Ground-state bootstrap of coupled anharmonic modes

On the whole of ℝ², with ħ = 1, H = ½(p_x² + p_y²) + V and
  V = x⁴ − 0.5y² + 0.25y⁴ − 0.1x²y².
Bound the ground energy E₀ on both sides.

Bounds, including derived ones, are rounded outwards (lower ones down, upper ones up). Widths and growth factors come from the printed numbers, and keep two significant digits.

The ground state is invariant under y → −y and x → −x. The partial derivatives of V are
  V_x = 4x³ − 0.2xy²
  V_y = −0.2x²y + y³ − y
Stationarity, ⟨[H, O]⟩ = 0, gives
  O = xp_x: ⟨p_x²⟩ = 4⟨x⁴⟩ − 0.2⟨x²y²⟩
  O = yp_y: ⟨p_y²⟩ = −0.2⟨x²y²⟩ + ⟨y⁴⟩ − ⟨y²⟩
So E₀ = ⟨ε⟩, with ε = 3x⁴ − 0.3x²y² + 0.75y⁴ − y².

Every state has ⟨O†O⟩ ≥ 0, and the ground state also has ⟨O†[H, O]⟩ ≥ 0, as O cannot lower its energy. For O = ∂_x + W, with a polynomial W, these are ⟨P⟩ ≥ 0 and ⟨N⟩ ≥ 0, where
  P = xV_x + W² − W_x, N = ½V_xx − 2WV_x + 0.5|∇W|², and likewise in the other variables.

From below:
  O = ∂_x + 1.2x: P₁ = 4x⁴ − 0.2x²y² + 1.44x² − 1.2
  O = ∂_y + 0.4y: P₂ = −0.2x²y² + y⁴ − 0.84y² − 0.4
  ε − 0.5P₁ − 0.5P₂ = x⁴ − 0.1x²y² + 0.25y⁴ − 0.72x² − 0.58y² + 0.8
This equals 0.27 + vᵀGv, where the positive pivots of G's Gaussian elimination show that it is a sum of squares:
  v = (y², x², 1), G = [0.25, −0.05, −0.29; −0.05, 1, −0.36; −0.29, −0.36, 0.53], pivots ≈ 0.25, 0.99, 0.017
Hence E₀ ≥ 0.27.

From above:
  O = ∂_x + 2.7x: N₃ = −21.6x⁴ + 1.08x²y² + 6x² − 0.1y² + 3.645
  O = ∂_y + 2y: N₄ = 0.8x²y² − 4y⁴ − 0.1x² + 5.5y² + 1.5
  −ε − 0.2N₃ − 0.2N₄ = 1.32x⁴ − 0.076x²y² + 0.05y⁴ − 1.18x² − 0.08y² − 1.029
This equals −1.38 + vᵀGv:
  v = (y², x², 1), G = [0.05, −0.038, −0.04; −0.038, 1.32, −0.59; −0.04, −0.59, 0.351], pivots ≈ 0.050, 1.3, 0.021
Hence E₀ ≤ 1.38.

Give weight 1 to x and y and weight 2 to each momentum. Both conditions, for all O up to a total weight, and stationarity, for products of two such O, form a semidefinite program in the moments. Its least and greatest ⟨H⟩ bound E₀, and its duals are checked exactly. The width between the bounds is relative to the zero-point energy, E₀ − min V ≈ 1.05.

constraints | free moments | lower | upper | width | seconds
⟨V⟩ with position moments only | 5 | −0.2526 | none | — | 0.02
weight 2, without ⟨O†[H, O]⟩ ≥ 0 | 5 | 0.287 | none | — | 0.02
weight 2 (8 operators) | 5 | 0.287 | 1.324 | 0.99 | 0.06
weight 3 (16 operators) | 10 | 0.785 | 0.902 | 0.11 | 0.07
weight 4 (30 operators) | 16 | 0.795376 | 0.8010 | 0.0054 | 0.1
weight 5 (50 operators) | 25 | 0.79545278 | 0.795482 | 2.8×10⁻⁵ | 0.3
weight 6 (80 operators) | 35 | 0.79545328 | 0.79545358 | 2.9×10⁻⁷ | 0.9

Trial states give E₀ ≤ 0.79562 (Hartree product) and E₀ ≤ 0.79545330 (44 oscillator states a variable). The bootstrap's upper bound passes the first at weight 5.

With constraints left out at weight 5, each bound's distance from the opposite end of the best interval, [0.79545328, 0.79545330], grows by the factor in brackets:

restriction | lower | upper
no product of two momenta | 0.79532 (×260) | 0.7977 (×78)
no O above weight 2 mixes variables | 0.79515 (×580) | 0.7967 (×43)
⟨O†O⟩ only without momenta | 0.7943 (×2200) | 0.7991 (×130)
⟨O†O⟩ only to weight 4 | 0.7954470 (×12) | 0.7970 (×54)
no O of weight 5 acts on x | 0.795428 (×49) | 0.79614 (×24)

The same constraints bound other means. The further columns are uncertified.

mean of | certified at weight 5 | a loose optimum at weight 2, without ⟨O†[H, O]⟩ ≥ 0 | Hartree product state
x² | [0.29225, 0.29226] | 0.42 | 0.29
y² | [0.68661, 0.68666] | 1.25 | 0.69
x²y² | [0.20394, 0.20397] | 0.52 | 0.20
x⁴ | [0.22955, 0.22956] | 0.18 | 0.23
p_x² | [0.87742, 0.87744] | 0.60 | 0.88

The covariance of x² and y² is in [0.003256, 0.003309], so they are correlated. O = y + 0.01x²y − 0.07y³ has zero mean, ⟨O[H, O]⟩ ≤ 0.3835 and ⟨O²⟩ ≥ 0.5441, so E₁ − E₀ ≤ 0.705 (diagonalization gives 0.702). The harmonic approximation min V + ½Σω, with min V ≈ −0.2525 and ω ≈ 0.632, 1.423, gives 0.775, which is provably too low.